An electron in a nanocrystal of tetrahedral symmetry with 26 facets

In nm, the crystal is cut out by x ≤ 4, x + y − z ≤ 8, x + y + z ≤ 6 and 2x + y + z ≤ 9, with their images under permutations of x, y and z and changes of two signs. Bound the lowest eigenvalue λ of the continuum −∇² with hard walls, and the confinement energy 38.1λ/m meV for an effective mass of m = 0.067 electron masses.

Bounds are rounded outwards (lower ones down, upper ones up). Gaps, percentages and energies in meV come from the printed bounds.

facet | copies | corners | area | distance from (0, 0, 0) | copies×area/distance
x = 4 | 6 | (4, 3/2, −5/2), (4, 5/2, −3/2), (4, −3/2, 5/2), (4, −5/2, 3/2) | 8 | 4 | 12
x + y − z = 8 | 4 | (17/5, 6/5, −17/5), (5/2, 3/2, −4), (3/2, 5/2, −4), (6/5, 17/5, −17/5), (3/2, 4, −5/2), (5/2, 4, −3/2), (17/5, 17/5, −6/5), (4, 5/2, −3/2), (4, 3/2, −5/2) | 53√3/10 | 8√3/3 | 159/20
x + y + z = 6 | 4 | (3, 3, 0), (0, 3, 3), (3, 0, 3) | 9√3/2 | 2√3 | 9
2x + y + z = 9 | 12 | (4, 5/2, −3/2), (17/5, 17/5, −6/5), (3, 3, 0), (3, 0, 3), (17/5, −6/5, 17/5), (4, −3/2, 5/2) | 41√6/10 | 3√6/2 | 164/5

The volume is 64 + 848/15 + 36 + 738/5 = 4562/15, and a ball of that volume has a lower level (Faber–Krahn), so λ ≥ 0.5670. A trial state that is constant on scaled copies of the surface gives λ ≤ π²Σ(area/distance)/(3×volume) ≈ π²×61.750/(3×304.13), at most 0.6680.

The section at height z or −z has the area S = 52 − 5z²/3 for 0 ≤ z ≤ 6/5, 40 + 20z − 10z² for 6/5 ≤ z ≤ 3/2, 58 − 4z − 2z² for 3/2 ≤ z ≤ 5/2, 224/3 − 52z/3 + 2z²/3 for 5/2 ≤ z ≤ 3, 143/3 + 20z/3 − 13z²/3 for 3 ≤ z ≤ 17/5 and 144 − 50z + 4z² for 17/5 ≤ z ≤ 4. By Faber–Krahn in the plane it costs at least V = (2.4048255…)²π/S, so the lowest level of −f″ + Vf is a lower bound. With each slab's least V, integrate −f″ + Vf = 0.539f downwards from f(4) = 0:

down to z | largest S | V ≥ | −f′/f
3.75 | 12.75 | 1.42 | 4.07
3.5 | 18.00 | 1.00 | 2.08
3.25 | 23.56 | 0.771 | 1.41
3 | 28.67 | 0.633 | 1.06
2.75 | 32.04 | 0.567 | 0.844
2.5 | 35.50 | 0.511 | 0.691
2.25 | 38.88 | 0.467 | 0.574
2 | 42.00 | 0.432 | 0.478
1.75 | 44.88 | 0.404 | 0.397
1.5 | 47.50 | 0.382 | 0.325
1.25 | 49.38 | 0.367 | 0.261
1 | 50.33 | 0.360 | 0.203
0.75 | 51.06 | 0.355 | 0.149
0.5 | 51.58 | 0.352 | 0.098
0.25 | 51.90 | 0.350 | 0.050
0 | 52.00 | 0.349 | 0.0018

With no node and f still growing at the middle, λ ≥ 0.539. Among states even under x ↔ y and x ↔ −y, Liu's Crouzeix–Raviart bound (15534 faces) puts the first two levels above 0.564 and 1.04. Given the second, Lehmann–Goerisch turns each Ritz upper bound into a lower one, here with polynomials on 128 tetrahedra:

degree | functions | lower | upper | gap/upper | time
2 | 142 | 0.585 | 0.628 | 6.8% | 40 ms
3 | 509 | 0.6082 | 0.6100 | 0.30% | 0.1 s
4 | 1244 | 0.60903 | 0.60955 | 0.085% | 0.2 s
6 | 4330 | 0.609307 | 0.609400 | 0.015% | 1.1 s

With 0.609307 ≤ λ ≤ 0.609400, the energy is 346.486 to 346.540 meV, of which Faber–Krahn proves 93% and the slices 88%. The lowest level that is odd under x ↔ y lies in [1.2042, 1.2063], by the same method, so it is 338.2 to 339.5 meV higher.